BC¹⁰⁺ at a bond length of 0.2: a moment bootstrap for the energy, and which identities to add

An electron moves around two fixed nuclei on the z axis: A, of charge 6, at z = −0.1, and B, of charge 5, at z = 0.1. Its distances are a from A and b from B. E is the ground-state energy. In atomic units, without the constant Coulomb energy between A and B,
  H = −∇²/2 + V, with V = −6/a − 5/b.
A large variational calculation gives E ≈ −42.6789 (computed), and the continuum starts at 0. The task is to prove a lower bound without a basis set.

The configurations are |a − b| ≤ 0.2 ≤ a + b. Let c = (a² + b² − 0.04)/(2ab), the cosine of the angle between the directions to A and B. The lowest state is unique and has no nodes, so it is a function of a and b. With Δ = ∇²,
  |∇a|² = 1, |∇b|² = 1, ∇a·∇b = c, Δa = 2/a, Δb = 2/b.

Let ψ be the lowest state, ⟨X⟩ the mean of X with weight |ψ|², and g = ∇ ln ψ. For any function f, ⟨f(H − E)⟩ = 0, which after integrating by parts reads
  ⟨f|g|²/2 + f(V − E) − Δf/4⟩ = 0.
For any vector field Y, integrating by parts gives
  ⟨Y·g + div Y/2⟩ = 0,
where div(h∇v) = ∇h·∇v + hΔv. Here Y and ∇f must stay bounded near the charges, have no jumps, and grow at most like a power, so that no boundary term is left. The bootstrap keeps a few of these identities, forgets that they come from a wave function, and allows any probability distribution of the configuration and of g that satisfies them. The bound is the lowest energy of any allowed distribution. An identity that this distribution already satisfies can't improve it alone. One that it violates may not either, if other distributions tie with it. To prove a bound, add the identities with multipliers, so that f and Y become sums. Completing the square in g gives
  ⟨f(V − E) − Δf/4 + div Y/2 − |Y|²/(2f)⟩ ≤ 0, provided that f ≥ 0.
So if the function in these brackets is nowhere negative with E₀ in place of E, then (E − E₀)⟨f⟩ ≥ 0, and E ≥ E₀. “Proved” means that this was verified rigorously for all configurations by Bernstein subdivision. Proved bounds are rounded down, and the gaps and their percentages come from the bounds and E as printed. Limits are for ε → 0⁺, and a vanishing probability can still add to a mean that is large there. The distributions are rounded, so they meet even the kept identities only to within about 3% of their terms.

Each round scans a list of 28 simple identities for single additions, taking each f with its matching Y. It also looks for groups, by adding all the identities up to some degree and, if they gain, dropping the least useful in turn. It sets aside additions that gain too little, are numerically doubtful, or would bring more than 6 new identities or 17 in all. Of the rest it keeps the one with the largest estimate of ln(old gap/new gap)/(n + 1), even if another has a better bound. Here n is the number of identities added, and the gap is to the computed E. Any other additions shown are picked afterwards, and only if their bounds are worse and don't nearly tie. The tests on the distributions also come afterwards, and play no part in the choice.

Start with (1), (2) and (3):
  (1) f = 1: ⟨|g|²⟩/2 − 6⟨1/a⟩ − 5⟨1/b⟩ − E = 0.
  (2) Y = ∇a: ⟨∇a·g⟩ + ⟨1/a⟩ = 0.
  (3) Y = ∇b: ⟨∇b·g⟩ + ⟨1/b⟩ = 0.
With f = 1 and Y = 6∇a + 5∇b, E ≥ −60.5 is proved, which leaves a gap of 18 to the computed E.
The allowed distribution with the lowest energy is about this one (computed), which no wave function has:
  probability 1 at a = 0.2, b = 0.4 (on the axis, on the side of A), with g = −6∇a − 5∇b
  probability 8.5ε at a = 0.2 + ε, b = ε (at B), with g = −6∇a − 5∇b
  probability 6ε at a = ε, b = 0.2 + ε (at A), with g = −6∇a − 5∇b

Round 1. Some of the candidate identities, tested on this distribution with E = −60.5:
  (4) f = ab²: ⟨ab²|g|²⟩/2 − 3⟨a⟩/2 − ⟨b²/a⟩/2 − 5⟨ab⟩ − 6⟨b²⟩ − ⟨bc⟩ − E⟨ab²⟩ = 0.
    Here the left side is 1.94 − 0.30 − 0.52 − 0.40 − 0.96 − 0.40 + 1.94 ≈ 1.30.
  (5) Y = ab²∇a: ⟨ab²∇a·g⟩ + 3⟨b²⟩/2 + ⟨abc⟩ = 0.
    Here the left side is −0.352 + 0.240 + 0.080 ≈ −0.032.
  (6) Y = ab²∇b: ⟨ab²∇b·g⟩ + 2⟨ab⟩ + ⟨b²c⟩/2 = 0.
    Here the left side is −0.352 + 0.160 + 0.080 ≈ −0.112.
  (7) f = b: ⟨b|g|²⟩/2 − ⟨1/b⟩/2 − 5 − 6⟨b/a⟩ − E⟨b⟩ = 0.
    Here the left side is 24.2 − 5.5 − 5.0 − 19.2 + 24.2 ≈ 18.7.
  (8) Y = b∇a: ⟨b∇a·g⟩ + ⟨b/a⟩ + ⟨c⟩/2 = 0.
    Here the left side is −4.40 + 3.20 + 0.50 ≈ −0.70.
  (9) Y = b∇b: ⟨b∇b·g⟩ + 3/2 = 0.
    Here the left side is −4.40 + 1.50 ≈ −2.90.
  (10) Y = a∇a: ⟨a∇a·g⟩ + 3/2 = 0.
    Here the left side is −2.20 + 1.50 ≈ −0.70.
  (11) f = a: ⟨a|g|²⟩/2 − ⟨1/a⟩/2 − 6 − 5⟨a/b⟩ − E⟨a⟩ = 0.
    Here the left side is 12.1 − 5.5 − 6.0 − 11.0 + 12.1 ≈ 1.7.
  (12) Y = a∇b: ⟨a∇b·g⟩ + ⟨a/b⟩ + ⟨c⟩/2 = 0.
    Here the left side is −2.20 + 2.20 + 0.50 ≈ 0.50.
  (13) f = ab: ⟨ab|g|²⟩/2 − ⟨a/b⟩/2 − ⟨b/a⟩/2 − 5⟨a⟩ − 6⟨b⟩ − ⟨c⟩/2 − E⟨ab⟩ = 0.
    Here the left side is 4.84 − 1.10 − 1.60 − 1.00 − 2.40 − 0.50 + 4.84 ≈ 3.08.
  (14) Y = ab∇a: ⟨ab∇a·g⟩ + 3⟨b⟩/2 + ⟨ac⟩/2 = 0.
    Here the left side is −0.880 + 0.600 + 0.100 ≈ −0.180.
  (15) Y = ab∇b: ⟨ab∇b·g⟩ + 3⟨a⟩/2 + ⟨bc⟩/2 = 0.
    Here the left side is −0.880 + 0.300 + 0.200 ≈ −0.380.
Adding identities to those kept so far would give (computed):
  (4), (5) and (6): no gain (meaning under about 1% of what is left to gain)
  (10), (11) and (12): E ≥ −48.7
  (7), (8), (9) and (10): E ≥ −43.9
  (13), (14) and (15): no gain
Keep (7), (8), (9) and (10). Leaving one of them out would give, for example (computed):
  (7), (8) and (9) alone: E ≥ −48.5
  (7), (8) and (10) alone: E ≥ −45.5
With f = 1 + 0.63b and Y = (2.76 − 4.8a + 20b)∇a + (6 − 9.4b)∇b, E ≥ −43.91 is proved, which leaves a gap of 1.2.
The allowed distribution with the lowest energy is about this one (computed), which no wave function has:
  probability 0.548 at a = 0.226, b = 0.111 (on the side of B), with g = −3.64∇a − 4.63∇b
  probability 0.39 at a = 0.136, b = 0.246 (on the side of A), with g = −6.08∇a − 3.19∇b
  probability 0.055 at a = 0.7, b = 0.9 (on the axis, on the side of A), with g = −11.1∇a + 1.6∇b
  probability 0.007 at a = 0.005, b = 0.195 (between A and B, on the side of A), with g = −5.91∇a − 3.71∇b

Round 2. Some of the candidate identities, tested on this distribution with E = −43.91:
  (12) as above.
    Here the left side is −1.51 + 1.37 + 0.27 ≈ 0.13.
  (13) as above.
    Here the left side is 2.37 − 0.69 − 0.66 − 1.08 − 1.25 − 0.27 + 2.70 ≈ 1.12.
  (15) as above.
    Here the left side is −0.504 + 0.323 + 0.066 ≈ −0.115.
  (14) as above.
    Here the left side is −0.513 + 0.311 + 0.064 ≈ −0.138.
  (4) as above.
    Here the left side is 1.56 − 0.32 − 0.16 − 0.31 − 0.45 − 0.13 + 1.58 ≈ 1.77.
  (5) as above.
    Here the left side is −0.331 + 0.113 + 0.049 ≈ −0.169.
  (6) as above.
    Here the left side is −0.328 + 0.123 + 0.031 ≈ −0.174.
  (11) as above.
    Here the left side is 6.71 − 3.39 − 6.00 − 6.87 + 9.46 ≈ −0.09.
Adding identities to those kept so far would give (computed):
  (12): E ≥ −43.70
  (12), (13) and (15): E ≥ −43.07
  (13), (14) and (15): E ≥ −43.78
  (4), (5) and (6): E ≥ −43.82
  (11) and (12): E ≥ −43.64
Keep (12), (13) and (15). Leaving one of them out would give, for example (computed):
  (12) and (13) alone: E ≥ −43.12
  (13) and (15) alone: E ≥ −43.85
With f = 1 + 0.29b + 0.33ab and Y = (4.444 − 6.5a + 10.7b)∇a + (3.613 + 8.5a − 5.4b − 3ab)∇b, E ≥ −43.08 is proved, which leaves a gap of 0.40.
The allowed distribution with the lowest energy is about this one (computed), which no wave function has:
  probability 0.45 at a = 0.093, b = 0.197 (on the side of A), with g = −5.59∇a − 3.09∇b
  probability 0.24 at a = 0.218, b = 0.082 (on the side of B), with g = −3.79∇a − 4.83∇b
  probability 0.17 at a = 0.27, b = 0.47 (on the axis, on the side of A), with g = −6.55∇a − 2.54∇b
  probability 0.14 at a = 0.434, b = 0.234 (on the axis, on the side of B), with g = −3.75∇a − 5.21∇b

Round 3. Some of the candidate identities, tested on this distribution with E = −43.08:
  (16) f = a²b: ⟨a²b|g|²⟩/2 − ⟨a²/b⟩/2 − 3⟨b⟩/2 − 5⟨a²⟩ − 6⟨ab⟩ − ⟨ac⟩ − E⟨a²b⟩ = 0.
    Here the left side is 0.531 − 0.149 − 0.331 − 0.270 − 0.290 − 0.136 + 0.590 ≈ −0.055.
  (17) Y = a²b∇a: ⟨a²b∇a·g⟩ + 2⟨ab⟩ + ⟨a²c⟩/2 = 0.
    Here the left side is −0.118 + 0.097 + 0.022 ≈ 0.001.
  (11) as above.
    Here the left side is 6.70 − 3.45 − 6.00 − 6.04 + 8.65 ≈ −0.14.
  (18) Y = a²b∇b: ⟨a²b∇b·g⟩ + 3⟨a²⟩/2 + ⟨abc⟩ = 0.
    Here the left side is −0.117 + 0.081 + 0.039 ≈ 0.003.
  (19) Y = b²∇b: ⟨b²∇b·g⟩ + 2⟨b⟩ = 0.
    Here the left side is −0.494 + 0.442 ≈ −0.052.
Adding identities to those kept so far would give (computed):
  (11): E ≥ −43.00
  (16), (17) and (18): E ≥ −42.88
  (19): E ≥ −43.04
Keep (16), (17) and (18). Leaving one of them out would give, for example (computed):
  (16) and (17) alone: E ≥ −42.97
With f = 1 + 0.413b − 2.8ab + 5.84a²b and Y = (4.937 − 7.3a + 6.6b + 4a²b)∇a + (3.104 + 10a − 3.01b − 25ab + 50a²b)∇b, E ≥ −42.89 is proved, which leaves a gap of 0.21.
The allowed distribution with the lowest energy is about this one (computed), which no wave function has:
  probability 0.288 at a = 0.076, b = 0.209 (on the side of A), with g = −5.5∇a − 2.76∇b
  probability 0.28 at a = 0.296, b = 0.373 (on the side of A), with g = −5.18∇a − 3.68∇b
  probability 0.28 at a = 0.195, b = 0.082 (on the side of B), with g = −4.04∇a − 4.53∇b
  probability 0.15 at a = 0.346, b = 0.219 (on the side of B), with g = −3.84∇a − 5.16∇b
  probability 0.002 at a = 0.03, b = 0.23 (on the axis, on the side of A), with g = −5.79∇a − 2.37∇b
  probability 0.00084ε³ at a = 1/ε, b = 1/ε + 0.2 (far away, on the axis, on the side of A), with g = −0.68∇a − 8.56∇b

Round 4. Some of the candidate identities, tested on this distribution with E = −42.89:
  (20) Y = b²∇a: ⟨b²∇a·g⟩ + ⟨b²/a⟩ + ⟨bc⟩ = 0.
    Here the left side is −0.471 + 0.331 + 0.138 ≈ −0.002.
  (14) as above.
    Here the left side is −0.400 + 0.331 + 0.064 ≈ −0.005.
  (11) as above.
    Here the left side is 6.62 − 3.34 − 6.00 − 6.15 + 9.06 ≈ 0.19.
Adding identities to those kept so far would give (computed):
  (20): no gain
  (14): E ≥ −42.867
  (11): E ≥ −42.838
Keep (11). With f = 1 + 0.7a + 0.617b − 3.1ab + 2.17a²b and Y = (5.204 − 4.9a + 8.2b − 20a²b)∇a + (3.208 + 13a − 2.33b − 32ab + 40a²b)∇b, E ≥ −42.845 is proved, which leaves a gap of 0.17.
One more round was tried, but did not end in a better proved bound.

With 14 identities, the gap is 0.93% of the first one, and 0.39% of the binding energy.